8 repelling beads joined by 12 springs

Classical beads a to h move in three dimensions. Each of the springs ab, ad, ah, bc, bg, bh, cd, ce, cf, de, ef, gh has the energy r²/2, and each of the 28 pairs of beads adds 1/r², r being their distance. Springs can cross. Enclose the lowest energy E₀.

Bounds are rounded outwards (lower ones down, upper ones up), the best c down, and energies in other dimensions up. Gaps come from the printed bounds.

For any w > 0, 1/r² ≥ m(w) − wr²/2 with m = √(2w), and equality at w = 2/r⁴. Giving each pair a weight w leaves Σ m(w) plus a quadratic form in the positions, with the matrix Ω = L − L(w), where L is the springs' graph Laplacian and L(w) that of the weights. So Ω ⪰ 0 proves E₀ ≥ Σ m(w).

Equal weights. The degrees are 3, 4, 4, 3, 3, 2, 2, 3, and det(λ − L) = λ(λ − 2)(λ − 4)²(λ⁴ − 14λ³ + 66λ² − 116λ + 52). Its lowest nonzero root, 0.66775, must cover the eigenvalue 8w of L(w), so w = 0.08346 (rounded down) and E₀ ≥ 11.43.

Paths. There are 12, 10, 6 pairs at graph distances D = 1, 2, 3. Try w = c/D⁴. By Cauchy–Schwarz a pair's r² is at most D times the sum of r² along a shortest path, so it loads each spring there by c/D³, shared equally among such paths. The loads, divided by c, are
bc: 1 + 5/8 + (25/6)/27 = 1.7793
ad: 1 + 3/8 + (11/6)/27 = 1.4429
bg cf: 1 + (3/2)/8 + (8/3)/27 = 1.2863
ah de: 1 + (3/2)/8 + (5/6)/27 = 1.2184
ab cd: 1 + (3/2)/8 + (2/3)/27 = 1.2122
bh ce: 1 + 1/8 + (3/2)/27 = 1.1806
ef gh: 1 + (1/2)/8 + (1/3)/27 = 1.0748
Loads up to 1 keep Ω ⪰ 0, so c ≈ 0.5620. The unrounded c gives m ≈ 1.06020, 0.26505, 0.11780 and E₀ ≥ 16.07. Testing Ω directly allows c = 0.7225, for 18.23.

Free weights. E is convex in the Gram matrix of the beads, so its minimum in 7 dimensions is easy to find, and its unrounded distances give the best w, here rounded down.
pairs | D | r | w | m
ab cd | 1 | 1.271 | 0.767 | 1.23855
ad | 1 | 1.345 | 0.611 | 1.10544
ah de | 1 | 1.259 | 0.797 | 1.26254
bc | 1 | 1.468 | 0.431 | 0.92844
bg cf | 1 | 1.289 | 0.725 | 1.20416
bh ce | 1 | 1.219 | 0.904 | 1.34462
ef gh | 1 | 1.208 | 0.938 | 1.36967
ac bd | 2 | 1.894 | 0.155 | 0.55678
ae dh | 2 | 2.517 | 0.0498 | 0.31559
ag df | 2 | 2.196 | 0.0859 | 0.41449
be ch | 2 | 2.583 | 0.0449 | 0.29967
bf cg | 2 | 2.689 | 0.0382 | 0.27641
af dg | 3 | 3.151 | 0.0202 | 0.20100
eg fh | 3 | 3.856 | 0.00904 | 0.13446
eh | 3 | 3.534 | 0.0128 | 0.16000
fg | 3 | 3.795 | 0.00963 | 0.13878
Ω has the diagonal 0.514, 0.935, 0.935, 0.514, 0.244, 0.174, 0.174, 0.244, and exact elimination finds only the positive pivots 0.514, 0.829, 0.588, 0.191, 0.06, 0.0005, 0.004. So E₀ ≥ 19.5685. Weights of 14 digits (<0.01 s) give 19.574673, and with the best of 150 descents in 3D,
19.574673 ≤ E₀ ≤ 19.574674.

Relative to the upper bound, the gap is 42% with equal weights, 18% with paths, 6.9% with the best c and under 0.0001% with free weights. The relaxed optimum spans 2 dimensions (numerically), with Σx² = 15.4, 3.74 along its principal axes. In a ground state the form ½ Σ Ω_ij x_i·x_j of the 14-digit weights can't exceed their gap, 1×10⁻⁶. Past its lowest 3, the eigenvalues of that Ω exceed 0.19, so the squared distances from a plane sum to at most 2×10⁻⁵. In 1D the best found is 24.483.